Making a bootstrap see the offset charge of a Cooper-pair box with Josephson energy −2 cos φ + 0.25 cos 4φ

An island has H = 4(n − g)² + V in units of e²/2C, with V = −2 cos φ + 0.25 cos 4φ and offset charge g = 0.4. The phase has period 2π, and n = −i d/dφ counts Cooper pairs, with no cut-off. Bound the ground energy E₀.

Bounds, including those on the charging energy, ε and the shift, are rounded outwards (lower ones down, upper ones up). Gaps and percentages come from the printed numbers.

The charging energy is 4n² − 3.2n + 0.64. With u = exp(iφ), n − g has the same commutators as n, so squares alone can't prove more than the ground energy at g = 0. But charges are integers, which makes P = n(n − 1) nonnegative.

Subtracting
  2n(n − 1)
leaves the charging energy 2n² − 1.2n + 0.64, which is at least 0.46 for all real n. Its offset can only raise the energy, so E₀ ≥ 0.46 + min ε, where ε is the local energy of any exp F under 2n² + V. Take
  F = 0.54 cos φ − 0.01 cos 4φ
  ∂F = −0.54 sin φ + 0.04 sin 4φ
  ε = −0.2932 − 0.92 cos φ + 0.2916 cos 2φ + 0.0432 cos 3φ − 0.07 cos 4φ − 0.0432 cos 5φ + 0.0016 cos 8φ
A sum of squares proves ε ≥ −1, so E₀ ≥ −0.54. On the charge states −1, 0, 1, 2,
  H = [7.84, −1, 0, 0; −1, 0.64, −1, 0; 0, −1, 1.44, −1; 0, 0, −1, 10.24],
and the vector (0.13, 1, 0.67, 0.06) gives E₀ ≤ −0.1528.

Level L imposes ⟨O†O⟩ ≥ 0 on products of up to L of V's exponentials, or up to L − 1 and one charge, and ⟨O†PO⟩ ≥ 0 on products of up to L − 1. The duals are checked exactly. The gap is the distance to the best upper bound, relative to the shift E₀(g) − E₀(0) ≈ 0.301.

L | free moments | lower bound without P | with P | gap | seconds
1 | 10 | −0.71 | −0.53 | 1.2 | 0.02
2 | 32 | −0.4556 | −0.1592 | 0.017 | 0.03
3 | 56 | −0.45555582 | −0.15410017 | 7.6×10⁻⁷ | 0.2

A trial state with |n| ≤ 30 gives E₀ ≤ −0.15409994. At g = 0, the last bound without P and a similar trial state put E₀(0) in [−0.45555582, −0.45555581], so the shift lies in [0.30145564, 0.30145588]. At level 2 the heaviest term with P is about 2.4 O†PO, with O ≈ 1 − 0.1u − 0.1u⁻¹, rounded to tenths and without any smaller terms.

kept at level 2 (selected cases) | lower bound | part of the full gain
no P | −0.4556 | 0%
only ⟨P⟩ ≥ 0 | −0.2957 | 53.9%
everything | −0.1592 | 100%

The last optimum without P has ⟨n⟩ = g and ⟨n(n − 1)⟩ = −0.14, which no integer charge allows.

As the offset varies:

g | E₀, from level 2 and a trial state
0.1 | [−0.4330, −0.4298]
0.2 | [−0.3619, −0.3571]
0.3 | [−0.2591, −0.2537]
0.5 | [−0.1139, −0.1106]